Certifying the spin gap of a C₂₀H₁₆ hydrocarbon with three hexagons in the Hubbard model

The molecule is C₂₀H₁₆, with the SMILES C(=Cc1ccccc1-c1ccccc1)c1ccccc1. Its 20 carbons, numbered in that order, have one π orbital each, and the 22 bonds are 1–2–…–14, 15–16–17–18–19–20, 1–15, 3–8, 9–14 and 15–20. The Hamiltonian is H = −t Σ hᵢⱼ + U Σ nᵢ↑nᵢ↓, where hᵢⱼ = Σσ (c†ᵢσ cⱼσ + h.c.) hops along a bond. Here t = 1 and U = 1.5, so energies are in units of t.

For 20 π electrons in this finite lattice model, E(M) is the lowest energy with Sᶻ = M, that is, with total spin at least M. Is the ground state a singlet, and by what margin?

Bounds are rounded outwards (lower ones down, upper ones up). Gaps and percentages come from the rounded numbers.

The Hückel levels are ±2.353, ±2.138, ±1.941, ±1.506, ±1.316, ±1.143, ±1 (twice), ±0.774 and ±0.467, so 20 free electrons close a shell below a gap of 0.934. Atoms 1, 3, 5, 7, 9, 11, 13, 16, 18 and 20 form one sublattice, against 10 in the other, so Lieb's theorem gives S = 0, but not the size of the gap.

Free electrons have −27.28 at M = 0 and −26.34 at M = 1. With the interaction, matrix-product states of bond dimension 200 give E(0) ≤ −20.523 and E(1) ≤ −19.739.

The trial states suggest Δ = E(1) − E(0) ≈ 0.784, but a positive lower bound on Δ needs a lower bound on E(1) above −20.523. We minimize ⟨H⟩ over moments for which ⟨A†B⟩ is a positive semidefinite matrix, and verify the dual solution in interval arithmetic. The sector enters as ⟨A†Z⟩ = 0 for Z = Σnᵢ − 20 and, for M = 1, the total Sᶻ − 1. Moments are averaged over particle–hole conjugation and the four permutations of the atoms that preserve H. Rung 0 draws A and B from 1, cᵢσ, nᵢ, nᵢ↑nᵢ↓, cᵢ↑cᵢ↓ and the spins Sᵢ, and each later rung adds a family, all together with adjoints, spin-rotated images and i ↔ j.

rung | added | moments | seconds | E(0) ≥ | E(1) ≥ | Δ ≥ | Δ ≤
0 | – | 586 and 1036 | 1 | −27.278 | −26.344 | −5.821 | 7.539
1 | nᵢ↓cᵢ↑ on the 20 atoms | 768 and 1410 | 1.8 | −20.999 | −20.457 | 0.066 | 1.260
2 | Sᶻᵢcⱼ↑ + S⁻ᵢcⱼ↓ on the 22 bonds | 1480 and 2898 | 12 | −20.745 | −20.086 | 0.437 | 1.006

Rung 1 is the first to prove Δ > 0, and the last bracket is 73% as wide as the expected gap. So the ground state is a singlet, and these bounds put every other spin at least 0.437 higher. The differences of each rung's two lower bounds, 0.542 and 0.659 from rung 1 on, are only estimates. At rung 1, a rotation-invariant mixture with only ⟨S²⟩ ≥ 2 has 768 moments and gives E(1) ≥ −20.999, a loss of 0.542.

Some uncertified moments at rung 2, beside the symmetry-averaged trial states', are:

moment | M = 0, optimum | M = 0, trial | M = 1, optimum | M = 1, trial
⟨Sᶻ₁⟩ | 0.000 | 0.000 | 0.171 | 0.225
⟨Sᶻ₂⟩ | 0.000 | 0.000 | 0.140 | 0.188
⟨Sᶻ₃⟩ | 0.000 | 0.000 | 0.045 | 0.035
⟨Sᶻ₄⟩ | 0.000 | 0.000 | 0.055 | 0.067
⟨Sᶻ₅⟩ | 0.000 | 0.000 | 0.024 | −0.005
⟨Sᶻ₆⟩ | 0.000 | 0.000 | 0.075 | 0.097
⟨Sᶻ₇⟩ | 0.000 | 0.000 | 0.009 | −0.024
⟨Sᶻ₈⟩ | 0.000 | 0.000 | 0.080 | 0.094
⟨h₁₂⟩ | 1.508 | 1.570 | 1.002 | 0.805
⟨h₁,₁₅⟩ | 0.879 | 0.830 | 1.098 | 1.153
⟨h₂₃⟩ | 0.902 | 0.850 | 1.157 | 1.236
⟨h₃₄⟩ | 1.165 | 1.185 | 1.029 | 0.971
⟨h₃₈⟩ | 1.065 | 1.100 | 0.868 | 0.861
⟨h₄₅⟩ | 1.313 | 1.316 | 1.353 | 1.420
⟨h₅₆⟩ | 1.246 | 1.259 | 1.141 | 1.124
⟨h₆₇⟩ | 1.299 | 1.304 | 1.291 | 1.294

For other values of U the first rungs give these lower bounds on Δ.

U | E(0) ≤ | E(1) ≤ | difference | rung 1 | rung 2
1 | −22.606 | −21.769 | 0.837 | 0.440 | 0.638
2 | −18.610 | −17.884 | 0.726 | −0.315 | 0.221
4 | −12.706 | −12.237 | 0.469 | −1.502 | −0.572
8 | −7.129 | −6.923 | 0.206 | −1.879 | −0.910
16 | −3.695 | −3.597 | 0.098 | −1.242 | −0.602